Rydberg blockade on a 19-site patch of the kagome lattice, at detuning Δ = 4

19 atoms sit on a triangular grid of spacing 1 (dots are empty):
   .   1   .   2   .   3   .   4   .   .
 5   6   7   8   9  10  11  12  13  14  15
   .   .  16   .  17   .  18   .  19   .
A radius of 1.9 blockades 42 pairs. No such pair may be doubly excited. In units of half the Rabi frequency, H = −Σ σˣᵢ − Δk on the allowed configurations, where k counts excited atoms and Δ = 4. Bound the lowest energy E₀.

Bounds, including those on Hψ/ψ, ⟨k⟩ and the cliques' levels, are rounded outwards (lower ones down, upper ones up). Widths come from the printed bounds.

Keeping the blockade only inside the cliques {1,5,6}, {2}, {3}, {4,12,13}, {7,16}, {8,9,17}, {10,11,18}, {14,15,19} enlarges the space, which can only lower the energy. Each clique is then a superatom whose drive grows as √size, with lowest level −(4 + √(16 + 4×3))/2 > −4.646, −(4 + √(16 + 4×2))/2 > −4.45 and −(4 + √(16 + 4×1))/2 > −4.237, so E₀ ≥ −5×4.646 − 4.45 − 2×4.237 = −36.154.

Off-diagonal elements are ≤ 0, so E₀ ≥ min Hψ/ψ for any ψ > 0 (Barta). The N(k) configurations with k excitations leave at most F(k) atoms free to be excited. Take ψ = 1.9ᵏ. Then Hψ/ψ (last column) is lowest for an excited set that leaves the most free:
k | N | such a set | its free atoms | F | −k/1.9 − 4k − 1.9F ≥
0 | 1 | {} | {1…19} | 19 | −36.1
1 | 19 | {5} | {2,3,4,7…19} | 16 | −34.93
2 | 129 | {5,15} | {2,3,4,7…13,16,17,18} | 13 | −33.76
3 | 388 | {1,2,16} | {3,4,11…15,17,18,19} | 10 | −32.58
4 | 541 | {1,2,16,17} | {3,4,12,13,14,15,18,19} | 8 | −33.31
5 | 369 | {1,2,3,16,17} | {4,13,14,15,18,19} | 6 | −34.04
6 | 146 | {1,2,3,16,17,18} | {4,14,15,19} | 4 | −34.76
7 | 36 | {1,2,3,4,16,17,18} | {15,19} | 2 | −35.49
8 | 4 | {1,2,3,4,15,16,17,18} | {} | 0 | −36.22
So this ψ gives E₀ ≥ −36.22. From above, ψ = 4.9ᵏ weights the rows by N×24.01ᵏ, mostly k = 6 (4.4%), k = 7 (25.9%) and k = 8 (69.2%). The unrounded weights give ⟨k⟩ ≥ 7.638, so E₀ ≤ −(4 + 2/4.9)⟨k⟩ ≤ −33.66.

Now let ψ be any function of k. Barta gives E₀ ≥ −35.6 if every ratio r(k) = ψ(k+1)/ψ(k) has F(k)r(k) ≤ 35.6 − 4k − k/r(k−1). Rounding each down:
  r(0) = 35.6/19 → 1.873
  r(1) = (35.6 − 4 − 1/1.873)/16 → 1.941
  r(2) = (35.6 − 8 − 2/1.941)/13 → 2.043
  r(3) = (35.6 − 12 − 3/2.043)/10 → 2.213
  r(4) = (35.6 − 16 − 4/2.213)/8 → 2.224
  r(5) = (35.6 − 20 − 5/2.224)/6 → 2.225
  r(6) = (35.6 − 24 − 6/2.225)/4 → 2.225
  r(7) = (35.6 − 28 − 7/2.225)/2 → 2.226
and finally 35.6 − 32 − 8/2.226 ≈ 0.0061 ≥ 0. This is a tridiagonal eigenproblem with squared off-diagonals (k+1)F(k) = 19, 32, 39, 40, 40, 36, 28, 16. Rayleigh's upper bound replaces F(k) by its mean (k+1)N(k+1)/N(k), giving 19, 2²×129/19 ≈ 27.2, 3²×388/129 ≈ 27.1, 4²×541/388 ≈ 22.3, 5²×369/541 ≈ 17.1, 6²×146/369 ≈ 14.2, 7²×36/146 ≈ 12.1, 8²×4/36 ≈ 7.11.

Or each excited atom brings its own factor:
atoms | neighbours | factor | true occupation ≈
5, 15 | 5: {1,6} | 2.22 | 0.45
1, 19 | 1: {5,6,7,8} | 2.22 | 0.45
2, 18 | 2: {7,8,9,10} | 3.71 | 0.95
3, 17 | 3: {9,10,11,12} | 3.71 | 0.95
4, 16 | 4: {11,12,13,14} | 3.71 | 0.95
6, 14 | 6: {1,5,7,16} | 0.34 | 0.0002
7, 13 | 7: {1,2,6,8,16} | 0.42 | 0.0001
8, 12 | 8: {1,2,7,9,16,17} | 0.34 | <0.0001
9, 11 | 9: {2,3,8,10,16,17} | 0.42 | <0.0001
10 | 10: {2,3,9,11,17,18} | 0.34 | <0.0001
Of the 1633 configurations, none is worse than the first of these three:
  {6,8,10,12,14} excited, none free: −20 − 5/0.34 ≥ −34.706
  none excited, all free: −4×2.22 − 6×3.71 − 5×0.34 − 4×0.42 ≥ −34.520
  {2,3,4,5,15,16,17,18} excited, none free: −32 − 6/3.71 − 2/2.22 ≥ −34.519
So E₀ ≥ −34.706, against −36.22 with one factor.

Barta's and Rayleigh's bounds, each optimized separately, with parameters counted after symmetry and widths relative to the 2.31819 that driving provably gains below −32:
  ψ(k), from the two tridiagonal eigenvalues (8 parameters): [−35.5960, −33.6706], 83%
  a factor per excited atom (10 parameters, 0.1 s): [−34.5182, −34.3181], 8.6%
  × a function of k (17 parameters, 0.2 s): [−34.3476, −34.3181], 1.3%
  × a factor per free atom (26 parameters, 0.8 s): [−34.31916, −34.31819], 0.042%
  × pair factors at distance 2 in the blockade graph (47 parameters, 2 s): [−34.31831, −34.31819], 0.0052%
  eigenvector (all 1633 configurations): [−34.31820, −34.31819]

Eigenvectors also give E₀ ≥ −32.4508 at Δ = 3.75 and −36.1986 at 4.25. By concavity in Δ, the ground state's ⟨k⟩ lies between 4(34.31819 − 32.4508) = 7.46956 and 4(36.1986 − 34.31819) = 7.52164. So a measurement finds one of the 4 maximum independent sets with probability ≥ ⟨k⟩ − 7 ≥ 0.46956 (numerically 0.59).